Is there a bond in the 9iσ state of CH⁶⁺?

An electron in ℝ³ has H = −½Δ − 6/r_A − 1/r_B in atomic units, with A and B fixed R apart. In ξ = (r_A+r_B)/R and η = (r_B−r_A)/R, the level that becomes 9i in the united atom, 9iσ, has axial angular momentum m = 0, 2 nodes in ξ and 6 nodes in η. With its energy E(R), does W = E + 6/R have a well, or dip under its limit at infinite R?

Bounds are rounded outwards (lower ones down, upper ones up), with distances after "good to" rounded up. The percentage and the limit on t come from the printed numbers, and are rounded down.

The levels 3sσ, 4pσ, … differ only in η nodes and never cross. At large R the first 6 go to A's n = 3 to 8, so 9iσ ends at −2/9 on A, with n = 9 and parabolic numbers n₁ = 2, n₂ = 6. There W ≈ −2/9 + 5/R − 9/R² − 18/R³ (uncertified), which repels at long range through the charges 1 and 5 of the fragments.

With E = −2p²/R², 2r_Ar_B(H−E) is the sum of X = −∂(ξ²−1)∂ + p²(ξ²−1) − 7Rξ on ξ > 1 and Y = −∂(1−η²)∂ + p²(1−η²) − 5Rη on |η| < 1. X's third eigenvalue α and Y's seventh β grow with p and cancel at the level, so 9iσ lies above a trial energy exactly when α + β > 0 there. On Laguerre and Legendre series, X and Y are diagonal plus a sum of squares. Dropping the squares beyond a cut gives exact floors under α and β, and zeroing the coefficients beyond it gives ceilings. At R = 15, cuts at N Laguerre and L Legendre terms give:
N | L | W ≥ | W ≤ | above −2/9?
4 | 8 | −0.138 | 0.154 | yes
4 | 10 | −0.057 | 0.107 | yes
5 | 12 | 0.062 | 0.077 | yes
6 | 14 | 0.069 | 0.072 | yes

By the virial theorem the product RE falls as R grows, with slope −⟨−½Δ⟩. So a floor under E at R keeps W ≥ −2/9 inwards as far as (RE + 6)/(−2/9). From R = 120:
E(120) ≥ −0.232, so RW ≥ 120×(−0.232) + 6 = −21.84, good to 99.
E(99) ≥ −0.234, so RW ≥ 99×(−0.234) + 6 = −17.166, good to 78.
E(78) ≥ −0.237, so RW ≥ 78×(−0.237) + 6 = −12.486, good to 57.
E(57) ≥ −0.243, so RW ≥ 57×(−0.243) + 6 = −7.851, good to 36.
E(36) ≥ −0.257, so RW ≥ 36×(−0.257) + 6 = −3.252, good to 15.
E(15) ≥ −0.33, so RW ≥ 15×(−0.33) + 6 = 1.05, which isn't negative.
These 6 steps (80 ms) prove W ≥ −2/9 for all R ≤ 120. They exclude neither a well above −2/9 nor one beyond 120. The 5/R alone would allow steps of 5/(2/9) ≈ 22.5; the first is 21, and the shortest but the last 21.

At R = 15, E ≤ −0.3292 lies at least 0.106 under −2/9, which is at least 26.5% of the repulsion 6/15. Multiplying both charges by t and dividing R by t multiplies E by t² and the repulsion by t³, so 9iσ would dip under its limit for t < 0.265.